Boundary terms in a cluster bound for the periodic Anderson model on the two-leg ladder with flux π at n = 11/8

Spin-½ electrons move on an infinite one-dimensional lattice with sites A and B in each cell. Each site i also has a second orbital, labelled i′. Each cell's bonds, with the far end's cell offset in brackets, are of two types:
  α: A–A(1), with t = 1; B–B(1), with t = −1
  β (rungs): A–B, with t = 1
Each site has three bonds.

  H = −Σ_bonds t T_ij + Σ_sites [U₂ d_i′ + ε′ n_i′ − v T_ii′],

with T_ij = Σ_σ (c†_iσ c_jσ + h.c.), n_i = n_i↑ + n_i↓ and d_i = n_i↑ n_i↓. Here U₂ = 4, ε′ = −2 and v = 0.5. There are n = 11/8 electrons per site, or 11/4 per cell, and e is the ground-state energy per site.

Take the cluster A0 B0 A1, with sites numbered 1 to 3 in that order. Sites are named by position, so B1 is site B of cell 1. Which equalities between the means of equivalent operators raise its lower bound on e most, once the weights of H's own terms are optimized?

Bounds are rounded outwards (lower ones down, upper ones up). Gaps and percentages come from the printed numbers.

Averaging a ground state over the lattice's symmetries keeps its energy and gives equivalent terms equal means. All sites are equivalent. Symmetries may change signs of c, so within a type a hopping on a bond of opposite t counts with a minus sign. So if a cluster operator h has the same total coefficient, for each type of term, as one cell of H − μ Σ (n_i + n_i′), then 2e − 2.75μ = ⟨h⟩, which is at least the lowest level λ of h over all sectors of particle number and Sᶻ. Each bound has its own best μ, and a cluster's means refer to a mixture of the lowest states of h with the right density. The cluster has the bonds α 13, β 12. Equal weights give
  h = −(1/3)(T_11′ + T_22′ + T_33′) − 2 T_13 − T_12 + (8/3)(d_1′ + d_2′ + d_3′) − (4/3)(n_1′ + n_2′ + n_3′) − μ[(2/3)(n_1 + n_1′ + n_2 + n_2′ + n_3 + n_3′)],
and e ≥ −3.7848 at μ ≈ −1.80. The largest sector has 400 states. Some of the means that should agree are (uncertified)
  n_1′ 0.587, n_2′ 0.898, n_3′ 0.697;
  T_11′ 0.535, T_22′ 0.450, T_33′ 0.490;
  n_1 0.947, n_2 0.230, n_3 0.767.
The optimized weights, at μ = −1.8, round to
  h = −0.64 T_11′ − 0.07 T_22′ − 0.29 T_33′ − 2 T_13 − T_12 + 5.78 d_1′ + 0.32 d_2′ + 1.9 d_3′ − 0.29 n_1′ − 0.04 n_2′ − 0.07 n_3′ + 2.22 n_1 + 0.19 n_2 + 1.19 n_3.
With 0, 1, 2, … electrons the lowest levels are about 0.00, −1.03, −2.01, −2.13, −2.197, −2.199, −1.93, −1.52, −0.93, 0.92, 4.56, 8.74, 14.40. The proved minimum gives e ≥ [−2.1989 − 1.8 × 2.75]/2 ≥ −3.5745. A separate certificate, not shown, has less rounded coefficients, and its own minimum over all particle numbers gives −3.5736.

Upper bounds come from trial states. Uncorrelated sites, filled at random so as to minimize just the on-site terms, have energy about −2.2291. A Hartree–Fock state (local spins up to 0.41 per orbital, a net spin of 0.37 per site) gives e ≤ −2.9741. Matrix-product states of bond dimension 16, 40 and 100 give e ≤ −2.9249, −2.9751 and −2.9939. A gap is the distance from a lower bound to −2.9939, relative to the energy −2.2291 + 2.9939 = 0.7648 gained over the uncorrelated sites.

If operators F and G are equivalent in the lattice, a multiple of F − G may be added to h, and the best one forces ⟨F⟩ = ⟨G⟩. The sign changes can also make a mean vanish. Such operators are left out here, although forcing them to zero may gain more than any of these relations. We write S_i for the spin at i, X_ij = Σ_σ (c†_iσ c_jσ + h.c.) n_i,−σ, S_ij = ½ c†_i σ c_j + h.c. (σ being the Pauli matrices) and R_kij = c†_k↑ c†_k↓ (c_i↓ c_j↑ + c_j↓ c_i↑) + h.c. For the five types of operator whose means disagree most, among simple ones on up to three orbitals, imposing just the most violated relation gives
  n_2′ T_23 + n_3′ T_23, with mean 1.626: e ≥ −3.3857;
  X_23 + X_32, with mean 0.711: e ≥ −3.4440;
  −n_3 T_2′3′ − n_2 T_2′3′, with mean 0.563: e ≥ −3.5662;
  R_22′3 + R_323′, with mean 0.349: e ≥ −3.5246;
  n_2′ T_23′ + n_3′ T_2′3, with mean 0.264: e ≥ −3.5676.
Each step below makes such trials and keeps the best, reoptimizing all coefficients. An arrow is a translation, and ~ another symmetry.
step | F | G | their sites | ⟨F⟩, ⟨G⟩ before | both after | lower bound | its rise as a share of the starting gap
1 | n_2′ T_23 | −n_3′ T_23 | B0 A1 ~ A1 B0 | 0.811, −0.815 | −0.018 | −3.3857 | 32%
2 | X_23 | −X_32 | B0 A1 ~ A1 B0 | 0.141, −0.131 | −0.040 | −3.3707 | 2.6%
3 | −n_3 T_23′ | n_2 T_2′3 | A1 B0 ~ B0 A1 | 0.172, −0.117 | −0.003 | −3.3669 | 0.7%
4 | n_2′ d_2 | n_1′ d_1 | B0 ~ A0 | 0.129, 0.054 | 0.055 | −3.3602 | 1.2%
5 | X_22′ | X_11′ | B0 ~ A0 | 0.435, 0.307 | 0.314 | −3.3551 | 0.9%
6 | X_12 | X_21 | A0 B0 ~ B0 A0 | 0.307, 0.216 | 0.289 | −3.3506 | 0.8%
7 | S_1′·S_22′ | S_2′·S_11′ | A0 B0 ~ B0 A0 | 0.113, 0.040 | 0.033 | −3.3483 | 0.4%
8 | R_22′3 | −R_323′ | B0 A1 ~ A1 B0 | 0.044, −0.039 | −0.0002 | −3.3468 | 0.3%
9 | S_2′·S_23 | −S_3′·S_23 | B0 A1 ~ A1 B0 | 0.030, −0.051 | −0.014 | −3.3448 | 0.3%
10 | n_2 n_3 n_3′ | n_2 n_2′ n_3 | B0 A1 ~ B0 A1 | 0.365, 0.300 | 0.326 | −3.3437 | 0.2%
11 | n_2′ T_1′2 | n_1′ T_12′ | B0 A0 ~ A0 B0 | 0.309, 0.204 | 0.236 | −3.3430 | 0.1%
12 | n_1′ T_12 | n_2′ T_12 | A0 B0 ~ B0 A0 | 0.435, 0.368 | 0.385 | −3.3410 | 0.3%
13 | n_1′ T_22′ | n_2′ T_11′ | A0 B0 ~ B0 A0 | 0.570, 0.516 | 0.533 | −3.3400 | 0.2%
14 | −X_32′ | X_23′ | A1 B0 ~ B0 A1 | −0.001, −0.063 | −0.013 | −3.3389 | 0.2%
15 | T_23′ | −T_2′3 | B0 A1 ~ B0 A1 | 0.007, −0.047 | −0.040 | −3.3385 | 0.1%

Optimizing the weights of H's terms imposes 8 relations and gives −3.5736. Whole families (on any orbitals, primed or not), with P_ij = c†_i↑ c†_i↓ c_j↓ c_j↑ + h.c. and Y_ij = Σ_σ (c†_iσ c_jσ + h.c.)(n_i,−σ − n_j,−σ)², add to that:
family | more relations | lower bound | share of that gap closed
+ n_k T_ij | 18 | −3.3671 | 36%
+ X_ij | 16 | −3.4184 | 27%
+ S_k·S_ij | 18 | −3.4981 | 13%
+ R_kij | 18 | −3.5011 | 13%
+ d_k T_ij | 18 | −3.5517 | 3.8%
+ T_ij | 3 | −3.5607 | 2.2%
+ n_k S_i·S_j | 18 | −3.5640 | 1.7%
+ Y_ij | 5 | −3.5678 | 1.0%
+ S_i·S_j | 5 | −3.5695 | 0.7%
+ d_k S_i·S_j | 18 | −3.5722 | 0.2%
+ n_i n_j | 5 | −3.5724 | 0.2%
+ n_k n_i n_j | 6 | −3.5724 | 0.2%
+ P_ij | 5 | −3.5726 | 0.2%
+ n_i d_j | 16 | −3.5729 | 0.1%
+ d_i d_j | 5 | −3.5732 | 0.1%
+ the families on up to two orbitals together | 62 | −3.3756 | 34%
The first eight families' largest mismatches at the optimized weights are n_2′ T_23 0.811 against −n_3′ T_23 −0.815; X_23 0.358 against −X_32 −0.353; −S_3·S_23′ 0.124 against S_2·S_2′3 −0.123; R_22′3 0.175 against −R_323′ −0.174; −d_3 T_2′3′ 0.048 against d_2 T_2′3′ −0.047; T_1′2 0.221 against T_12′ 0.108; n_1′ S_1·S_2′ −0.005 against n_2′ S_1′·S_2 −0.035; Y_23′ 0.042 against −Y_2′3 −0.019.
The family d_i, with two relations, gains next to nothing alone and has no row.

Result: −3.3385 ≤ e ≤ −2.9939, a gap of 45%. The lower bound comes from step 15, by a separate certificate that is not shown. The best mean-field energy found, −2.9741, is too high by 0.0198 to 0.3644.